Ising model on the star lattice, with J₁, J₂ and Y

The infinite star lattice has sites (0,−5), (−5,0), (5,0), (3,1), (1,3), (0,5), repeated with periods (4,4) and (−4,8), with metric R² = x² + xy + y². Each site has a spin σ = ±1, and H = Σ J σᵢσⱼ + Σ Y σᵢσⱼσₖσₗ, counting each pair once, with couplings labelled by symmetry class. Y acts on every image of the 4-site cluster (4,−1), (5,0), (3,1), (1,3) (1 per site).

class | R² | example | pairs per site
1 | 3 | (5,0) to (3,1) | 1
2 | 4 | (3,1) to (1,3) | 1/2

Bound the ground-state energy per site, E₀, for (J₁, J₂, Y) = (2, 1, −1), (3, −1, 1), (3, 3, 1) and (4, −4, 1).

With spatial averages C = ⟨σᵢσⱼ⟩ and U = ⟨σᵢσⱼσₖσₗ⟩, the energy per site is E = J₁C₁ + (1/2)J₂C₂ + YU. An inequality that holds in every state of a small cluster can be averaged over all the cluster's symmetry images. That makes it a linear constraint on these moments in any configuration, periodic or not. Below, a, b, c, … are the values on a cluster's sites, in order, and brackets give the classes of their pairs. Each step adds a constraint that the last optimum violates, and minimizes E again. The steps were picked from a wider search, with the final certificate known.

For (2, 1, −1), E = 2C₁ + (1/2)C₂ − U. Term by term, E ≥ −7/2 at the moments (C₁, C₂, U) = (−1, −1, 1).
On the equilateral triangle a (4,−1), b (5,0), c (3,1) [all pairs in class 1], ⟨(a+b+c)²⟩ = 3 + 6C₁ ≥ 1, as the sum is odd, so L₁ = 1 + 3C₁ ≥ 0. It was −2 at the last optimum; now linear programming gives E ≥ −13/6 at (−1/3, −1, 1).
On the 4-site cluster a (4,−1), b (5,0), c (3,1), d (1,3), add these lines, whose means follow the arrows:
  −ab → −C₁
  cd → C₂
  −abcd → −U
Over 2⁴ states the least sum is −1, so L₂ = 1 − C₁ + C₂ − U ≥ 0. It was −2/3; now E ≥ −11/6 at (−1/3, −1/3, 1).
The certificate is E + 11/6 = (5/6)L₁ + (1/2)L₂ + (1/2)(1 − U), in which no term is negative. From above, a search of periodic cells suggests σ = −1 only where x + y ≡ 0, 3, 5 mod 8 (12-site cell). Per cell 8 of 12 and 4 of 6 pairs are antiparallel, which matches the optimum, so E₀ = −11/6.
Relative to the ordering energy (a uniformly random configuration’s energy minus this one’s), 11/6, the gap went 91%, 18%, 0, and dropping one constraint reopens it to 91% (L₁) or 18% (L₂). For general couplings the multipliers are (2J₁ + J₂)/6 on L₁, J₂/2 on L₂ and (−J₂ − 2Y)/2 on (1 − U). Varying J₂ alone, the proof holds for 0 ≤ J₂ ≤ 2. Above 2 the structure is beaten by σ = −1 only where 2x + y ≡ 1, 2 mod 6 (6-site cell), with moments (−1/3, −1, 1/3).

For (3, −1, 1), E = 3C₁ − (1/2)C₂ + U. With L₁ and L₂, E ≥ −5/2 at (−1/3, 1, −1).
On the sites of L₂, add:
  −ab → −C₁
  −cd → −C₂
  abcd → U
Over 2⁴ states the least sum is −1, so L₃ = 1 − C₁ − C₂ + U ≥ 0. It was −2/3; now E ≥ −13/6 at (−1/3, 1/3, −1).
The certificate is E + 13/6 = (7/6)L₁ + (1/2)L₃ + (1/2)(1 + U). Take σ = −1 only where x − y ≡ 1, 2, 3 mod 8 (12-site cell). Per cell 8 of 12 and 2 of 6 pairs are antiparallel, which matches the optimum, so E₀ = −13/6.
Relative to the ordering energy, 13/6, the gap went 15%, 0, and dropping one constraint reopens it to 108% (L₁) or 15% (L₃). The simpler choice of σ = +1 only where x ≡ 0 mod 2 (6-site cell) has moments (−1/3, 1, −1/3), so the certificate's nonzero term is 1 + U = 2/3, and it lies (1/2)·(2/3) = 1/3 above the lower bound.

For (3, 3, 1), E = 3C₁ + (3/2)C₂ + U. With L₁ to L₃, E ≥ −7/2 at (−1/3, −1, −1).
On the sites of L₂, add:
  ab → C₁
  cd → C₂
  abcd → U
Over 2⁴ states the least sum is −1, so L₄ = 1 + C₁ + C₂ + U ≥ 0. It was −4/3; now E ≥ −13/6 at (−1/3, −1, 1/3).
The certificate is E + 13/6 = (2/3)L₁ + L₄ + (1/2)(1 + C₂). Take σ = −1 only where 2x + y ≡ 1, 2 mod 6 (6-site cell). Per cell 4 of 6 and 3 of 3 pairs are antiparallel, which matches the optimum, so E₀ = −13/6.
Relative to the ordering energy, 13/6, the gap went 62%, 0, and dropping one constraint reopens it to 62% (L₁) or 62% (L₄). As U = 1/3 − (1/3)L₁ + L₄ − (1 + C₂), any configuration within ε of E₀ has 1/3 − 2ε ≤ U ≤ 1/3 + ε.

For (4, −4, 1), E = 4C₁ − 2C₂ + U. With L₁ to L₄, E ≥ −11/3 at (−1/3, 1, −1/3).
The certificate is E + 11/3 = (5/3)L₁ + L₃ + (1 − C₂). Take σ = +1 only where x ≡ 0 mod 2 (6-site cell). Per cell 4 of 6 and 0 of 3 pairs are antiparallel, which matches the optimum, so E₀ = −11/3.
Relative to the ordering energy, 11/3, dropping one constraint reopens the gap to 91% (L₁) or 18% (L₃). For general couplings the multipliers are (J₁ + Y)/3 on L₁, Y on L₃ and (−J₂ − 2Y)/2 on (1 − C₂). Varying J₂ alone, the proof holds for J₂ ≤ −2. Above −2 the structure is beaten by σ = −1 only where x − y ≡ 1, 2, 3 mod 8 (12-site cell), with moments (−1/3, 1/3, −1).

The searches whose results were kept took 0.3 s.